The shared deuteron in XeHXe⁺

In XeHXe⁺, let x be the part of the nuclei's displacement that changes sign when the deuteron moves from one Xe to the other, and y the accompanying part that does not, in mass-weighted units of 0.339 and 0.975 √u Å. In cm⁻¹, on the whole plane,

H = −146 ∂²/∂x² − 17.7 ∂²/∂y² + V(x) + 288(y − x²)², V = 554.2x² − 32.4x⁴ + 6.4x⁶.

The surface (with its sixth-order term set by hand, so that it rises far out) was fitted to CCSD(T)/def2-TZVPP energies near the valley, for |x| ≤ 1.25 (rms error 6 cm⁻¹); the rounded numbers define H. With other modes frozen and an approximate barrier, its splittings can be far from the molecule's. Bound the lowest levels that are even and odd in x, E₀ and E₁, and δ = E₁ − E₀. All claims are about this model, not about experiment.

Bounds, including intermediate ones and derived ones, are rounded outwards (lower ones down, upper ones up). Percentages and values of δ come from the printed numbers.

The valley y = x² has one minimum, at the centre. At each x, the motion in y is an oscillator with ground energy √(17.7·288) ≥ 71.397. Replacing it by that number lowers H (Brattsev and Epstein's form of the Born–Oppenheimer bound). The remaining −146 d²/dx² + V has certified levels above 279.552 and 832.143, so E₀ and E₁ are at least 350.949 and 903.540.

The same oscillator state, f(x)exp(−a(y − x²)²/2) with a = √(288/17.7), gives Born and Huang's upper bounds. Its dependence on x adds 2·146·ax² ≤ 1177.9x² to V, and the levels are at most 572.510 and 1571.776. Holding the Gaussian at y = 0.22 instead turns V into 13.9392 + 427.48x² + 255.6x⁴ + 6.4x⁶, and gives 382.190 and 1043.953.

For a convergent lower bound, set aside 0.2 of the spring as a fixed oscillator:

288(y − x²)² = 57.6(y − 0.22)² + 230.4S² − (57.6/0.8)(x² − 0.22)², S = y − 0.22 − (x² − 0.22)/0.8.

V plus the negative term is about −10481.48 + 1116.28x² + (62 + 6.4x²)(x² − 13)². So H is two oscillators, with quanta 807.41 and 63.860, plus squares. Bazley and Fox's S² ≥ SPS, with P the projector on products of N states in x, of one parity, and L in y, and the like for the other squares, leaves a finite matrix. The upper ends are Ritz values in (N + 2) × (L + 1) states. Past 8 × 6, each row is the tightest on E₀ of three sizes tried.

N × L | E₀ | E₁ | δ | time
3 × 2 | [−4361, 384] | [−3626, 997] | [−4010, 5358] | 20 ms
4 × 3 | [−2616, 384] | [−1898, 991] | [−2282, 3607] | 20 ms
6 × 4 | [377.0, 380.5] | [982.9, 989.8] | [602, 613] | 30 ms
8 × 6 | [379.36, 379.88] | [988.14, 988.91] | [608.2, 609.6] | 40 ms
8 × 11 | [379.7581, 379.7669] | [988.7790, 988.7839] | [609.012, 609.026] | 60 ms
8 × 19 | [379.764656, 379.764665] | [988.782715, 988.782762] | [609.018050, 609.018106] | 200 ms

This passes the adiabatic lower bound at 6 × 4. Relative to the zero-point energy 380, that bound is off by 7.6%, Born and Huang's by 51% and the fixed Gaussian's by 0.64%. For this model of XeHXe⁺ with a deuteron, the best bounds above give 609.018050 ≤ δ ≤ 609.018106. Differences of one-sided bounds are not bounds: the valley alone gives δ ≈ 552.591 (too low), Born and Huang's state gives δ ≈ 999.266 (too high) and the fixed Gaussian gives δ ≈ 661.763 (too high).

Gaps and ratios use the printed bounds unless stated. Intermediate decimals and uncertified values are each rounded from full precision.